Order of two Bloch levels at M in a square lattice with plane group p4mm

A particle in the infinite continuum has H = −∇² + V, with

V = 0.8 C₁ − 0.3 C₂
C₁ = cos x cos y
C₂ = cos 3x + cos 3y

Lengths are in units of a/2π and energies of (2πħ/a)²/2m, for a square of side a. Reciprocal vectors G = (h, j) have integer entries, and |G|² = h² + j².

At Bloch vector k = (1/2, 1/2), sector A is even under (x, y) → (x, −y), and odd under (−x, y). Sector B is even under (−y, −x), and odd under (−x, y). Bound their lowest levels, E_A and E_B, and Δ = E_B − E_A.

Bounds are rounded outwards (lower ones down, upper ones up). Percentages, and bounds on Δ for this V, come from the printed numbers.

Term by term V ≥ −(0.8×1 + 0.3×2) = −1.4, and subdividing the cell proves V ≥ v = −1.08.

Sector A has symmetrized waves of kinetic energy 0.5, 2.5, 2.5, …, of which twelve are needed.

function | kinetic energy t | mean square
f₁ = sin(x/2) cos(y/2) | 0.5 | 1/4
f₂ = sin(3x/2) cos(y/2) | 2.5 | 1/4
f₃ = sin(x/2) cos(3y/2) | 2.5 | 1/4
f₄ = sin(3x/2) cos(3y/2) | 4.5 | 1/4
f₅ = sin(5x/2) cos(y/2) | 6.5 | 1/4
f₆ = sin(x/2) cos(5y/2) | 6.5 | 1/4
f₇ = sin(5x/2) cos(3y/2) | 8.5 | 1/4
f₈ = sin(3x/2) cos(5y/2) | 8.5 | 1/4
f₉ = sin(7x/2) cos(y/2) | 12.5 | 1/4
f₁₀ = sin(x/2) cos(7y/2) | 12.5 | 1/4
f₁₁ = sin(3x/2) cos(7y/2) | 14.5 | 1/4
f₁₂ = sin(9x/2) cos(y/2) | 20.5 | 1/4

C₁f₁ = −(1/4) f₁ + (1/4) f₂ − (1/4) f₃ + (1/4) f₄
C₂f₁ = −(1/2) f₅ + (1/2) f₆ + (1/2) f₉ + (1/2) f₁₀
Vf₁ = −0.2 f₁ + 0.2 f₂ − 0.2 f₃ + 0.2 f₄ + 0.15 f₅ − 0.15 f₆ − 0.15 f₉ − 0.15 f₁₀
C₁f₂ = (1/4) f₁ + (1/4) f₃ + (1/4) f₅ + (1/4) f₇
C₂f₂ = −(1/2) f₂ + (1/2) f₈ + (1/2) f₁₁ + (1/2) f₁₂
Vf₂ = 0.2 f₁ + 0.15 f₂ + 0.2 f₃ + 0.2 f₅ + 0.2 f₇ − 0.15 f₈ − 0.15 f₁₁ − 0.15 f₁₂

So f₁ has energy θ = 0.5 − 0.2 = 0.3, and squared couplings (after normalization) w₂ = 0.2² = 0.04, w₃ = 0.2² = 0.04, w₄ = 0.2² = 0.04, w₅ = 0.15² = 0.0225, w₆ = 0.15² = 0.0225, w₉ = 0.15² = 0.0225 and w₁₀ = 0.15² = 0.0225. Orthogonal to f₁ and f₂, H ≥ t + v ≥ 2.5 − 1.08 = 1.42. So E = 0.2197 is a lower bound if the Schur complement of H − E on f₁ and f₂ is nonnegative. Each other function lowers that by at most the product of its couplings over t + v − E, which leaves 1/4 × [[a, b], [b, c]], with
a = 0.0803 − 0.04/1.2003 − 0.04/3.2003 − 0.045/5.2003 − 0.045/11.2003 ≥ 0.0218
c = 2.4303 − 0.04/1.2003 − 0.04/5.2003 − 0.0625/7.2003 − 0.0225/13.2003 − 0.0225/19.2003 ≥ 2.37772
|b| = |0.2 + 0.04/1.2003 − 0.03/5.2003| ≤ 0.22756
As a > 0 and ac ≥ b², E_A ≥ 0.2197. From above, f₁ + u f₂ has energy (0.3 + 0.4 u + 2.65 u²)/(1 + u²), and u = −0.084 gives E_A ≤ 0.2832.

Sector B starts at t = 0.5, 2.5, 4.5, …, of which eight are needed.

function | t | mean square
g₁ = sin(x/2) sin(y/2) | 0.5 | 1/4
g₂ = sin(3x/2) sin(y/2) + sin(x/2) sin(3y/2) | 2.5 | 1/2
g₃ = sin(3x/2) sin(3y/2) | 4.5 | 1/4
g₄ = sin(5x/2) sin(y/2) + sin(x/2) sin(5y/2) | 6.5 | 1/2
g₅ = sin(5x/2) sin(3y/2) + sin(3x/2) sin(5y/2) | 8.5 | 1/2
g₆ = sin(7x/2) sin(y/2) + sin(x/2) sin(7y/2) | 12.5 | 1/2
g₇ = sin(7x/2) sin(3y/2) + sin(3x/2) sin(7y/2) | 14.5 | 1/2
g₈ = sin(9x/2) sin(y/2) + sin(x/2) sin(9y/2) | 20.5 | 1/2

C₁g₁ = (1/4) g₁ − (1/4) g₂ + (1/4) g₃
C₂g₁ = −(1/2) g₄ + (1/2) g₆
Vg₁ = 0.2 g₁ − 0.2 g₂ + 0.2 g₃ + 0.15 g₄ − 0.15 g₆
C₁g₂ = −(1/2) g₁ + (1/4) g₂ − (1/4) g₄ + (1/4) g₅
C₂g₂ = −(1/2) g₂ − (1/2) g₅ + (1/2) g₇ + (1/2) g₈
Vg₂ = −0.4 g₁ + 0.35 g₂ − 0.2 g₄ + 0.35 g₅ − 0.15 g₇ − 0.15 g₈

Here θ = 0.5 + 0.2 = 0.7, and w₂ = 0.2²×2 = 0.08, w₃ = 0.2² = 0.04, w₄ = 0.15²×2 = 0.045 and w₆ = 0.15²×2 = 0.045. Keeping g₁ and g₂, with E = 0.637 below 4.5 − 1.08:
a = 0.063 − 0.04/2.783 − 0.045/4.783 − 0.045/10.783 ≥ 0.035
c = 4.426 − 0.08/4.783 − 0.245/6.783 − 0.045/12.783 − 0.045/18.783 ≥ 4.3672
|b| = |−0.4 + 0.06/4.783| ≤ 0.3875
As a > 0 and ac ≥ b², E_B ≥ 0.637. From above, g₁ + u g₂ has energy (0.7 − 0.8 u + 5.7 u²)/(1 + 2 u²), and u = 0.091 gives E_B ≤ 0.664.

So far 0.3538 ≤ Δ ≤ 0.4443, which already puts A lower. Now let P project on a sector's n functions of least kinetic energy, listed above or not. Ritz's upper bound ignores the rest. Schur's lower bound keeps the couplings to them, but lowers V to −1.08 among them. Aronszajn's lowers W = V + 1.08 ≥ 0 to WP(PWP)⁻¹PW, and also bounds the second level, which Temple's inequality needs.

sector | n | Ritz (upper) | Schur | Aronszajn | Temple | (upper − best lower)/splitting | time
A | 1 | 0.300 | 0.208 | 0.216 | 0.112 | 21% | 3 ms
A | 3 | 0.261 | 0.235 | 0.236 | 0.195 | 6.2% | 3 ms
A | 8 | 0.2438 | 0.2394 | 0.2395 | 0.2198 | 1.1% | 3 ms
A | 19 | 0.2398385 | 0.2398365 | 0.2398365 | 0.2398126 | 0.00049% | 4 ms
B | 1 | 0.70 | 0.57 | 0.58 | 0.45 | 30% | 3 ms
B | 3 | 0.654 | 0.643 | 0.643 | 0.618 | 2.7% | 3 ms
B | 7 | 0.645070 | 0.644985 | 0.644985 | 0.644467 | 0.021% | 3 ms
B | 16 | 0.64499243 | 0.64499224 | 0.64499224 | 0.64498925 | 4.7×10⁻⁵% | 3 ms

Hence 0.40515374 ≤ Δ ≤ 0.40515593, and A is lower. Among all the levels at this k (uncertified), E_A is shared by bands 1 and 2 and E_B is band 4.

First-order perturbation theory gives Δ = 0.4. Second order gives 0.3 − 0.08/2 − 0.04/4 − 0.045/6 − 0.045/12 ≈ 0.23875 for A, which is provably too low, by about 0.27% of |Δ|. For B it gives 0.7 − 0.08/2 − 0.04/4 − 0.045/6 − 0.045/12 ≈ 0.63875, which is provably too low, by about 1.5% of |Δ|.

By Hellmann–Feynman, ⟨C⟩ is a level's slope in that term's amplitude. The means in the converged states are uncertified, and the last column is proved.

term | mean in f₁ | in state A | in g₁ | in state B | Δ without the term
C₁ | −1/4 | −0.37 | 1/4 | 0.14 | [−0.000001, 0.000001]
C₂ | 0 | 0.08 | 0 | 0.06 | [0.399, 0.400]